A one-dimensional cluster A₅B with contact forces

The real line holds five bosons A of mass 4 and one particle B of mass 1. H = Σpᵢ²/2mᵢ + Σgᵢⱼδ(xᵢ − xⱼ) over 15 pairs (ħ = 1), where g(AA) = −1 and g(AB) = −1. Is A₅B stable, and where is the bottom E of its spectrum?

Decimal bounds, including those on the margin of stability, are rounded outwards (lower ones down, upper ones up). Percentages come from the printed bounds.

A pair of reduced mass μ has the cusp exp(−κ|x|), with κ = −μg: κ(AA) = 1 × 2 = 2 and κ(AB) = 1 × 4/5 = 4/5. So A₂ is bound at −½ × 2 × 1 = −1 and AB is bound at −½ × 4/5 × 1 = −2/5.

Hall–Post: the internal kinetic energy is the sum of the pairs' relative ones with weights (mᵢ + mⱼ)/21, and each weight divides that pair's energy. That gives E ≥ −10 × 1/(8/21) − 5 × (2/5)/(5/21) = −693/20 = −34.6500.

Barta: E is at least the least Hψ/ψ of any positive ψ. The product ψ of the 15 cusps cancels every δ, and decays in each gap at the rate a = Σκ of the pairs spanning it. With vᵢ = −∂ᵢ ln ψ/mᵢ, the three orderings up to reflection have
ordering | a | v | Hψ/ψ = −Σ½mv² | probability
AAAAAB | 44/5, 68/5, 72/5, 56/5, 4 | −11/5, −6/5, −1/5, 4/5, 9/5, 4 | −242/25 − 72/25 − 2/25 − 32/25 − 162/25 − 8 = −142/5 | 187/342
AAAABA | 44/5, 68/5, 72/5, 56/5, 44/5 | −11/5, −6/5, −1/5, 4/5, 12/5, 11/5 | −242/25 − 72/25 − 2/25 − 32/25 − 72/25 − 242/25 = −662/25 | 85/342
AAABAA | 44/5, 68/5, 72/5, 68/5, 44/5 | −11/5, −6/5, −1/5, 4/5, 6/5, 11/5 | −242/25 − 72/25 − 2/25 − 8/25 − 72/25 − 242/25 = −638/25 | 35/171
The least value, in AAAAAB, proves E ≥ −142/5 = −28.4000. The probabilities go as 1/Πa, and averaging gives E ≤ −82/3 ≤ −27.3333.

The v need not be a gradient. Squaring ∂ᵢ + mᵢvᵢ proves E ≥ −max Σ½mv² whenever the separation speeds of two neighbours, before and after their exchange, add up to at least −2g: 2 for AA and 2 for AB. The optimum rounds to this, with v reversed and negated in mirror images.
ordering | v | Σ½mv²
AAAAAB | −2.19, −1.19, −0.19, 0.81, 1.81, 3.74 | 27.3548
AAAABA | −2.22, −1.22, −0.22, 0.78, 2.25, 2.32 | 27.44325
AAABAA | −2.25, −1.25, −0.25, 0.75, 1.28, 2.28 | 27.32985
In AAAAAB, for instance, AA has 2 × 1 = 2 and AB has 1.93 + 0.07 = 2 with AAAABA. Hence E ≥ −27.44325.

For an upper bound, let the rate in a gap depend freely on the two groups that it separates: a = 8.9 for A–A₄B, 3.8 for B–A₅, 13.7 for A₂–A₃B, 11.1 for AB–A₄ and 14.5 for A₃–A₂B.
ordering | probability, rounded to sum to 1 | v | Σ½mv² | contacts Σga
AAAAAB | 0.5641 | −2.225, −1.2, −0.2, 0.85, 1.825, 3.8 | 28.19 | −8.9 − 13.7 − 14.5 − 11.1 − 3.8 = −52
AAAABA | 0.2408 | −2.225, −1.2, −0.2, 0.85, 2.2, 2.225 | 26.63 | −8.9 − 13.7 − 14.5 − 11.1 − 8.9 = −57.1
AAABAA | 0.1951 | −2.225, −1.2, −0.2, 0.8, 1.2, 2.225 | 25.96 | −8.9 − 13.7 − 14.5 − 13.7 − 8.9 = −59.7
The unrounded entries give E ≤ −27.3530, and sums of 3, 8 and 24 such functions, which lack in–out correlation between identical particles, give −27.3558, −27.3568 and −27.3573 (0.45 s).

Against E ≤ −27.3573, relative gaps are 27% for Hall–Post, 3.8% for Barta and 0.049% for the unrounded v, whose bound is −27.3707 (10 ms). Uncertified, the optimum's multipliers (and the trial state) give probability 0.577 (0.567) to AAAAAB, 0.234 (0.239) to AAAABA and 0.189 (0.194) to AAABAA, while ⟨δ⟩ is 4.22 (4.23) for AA and 2.51 (2.49) for AB.

The same bound on the fragments gives thresholds of −20 for B + A₅, at least −14.8240 for A + A₄B, −52/5 for AB + A₄, at least −7.8133 for A₂ + A₃B and at least −6.3385 for A₃ + A₂B. So A₅B is stable, by at least 7.3573 and at most 7.3707, against B + A₅.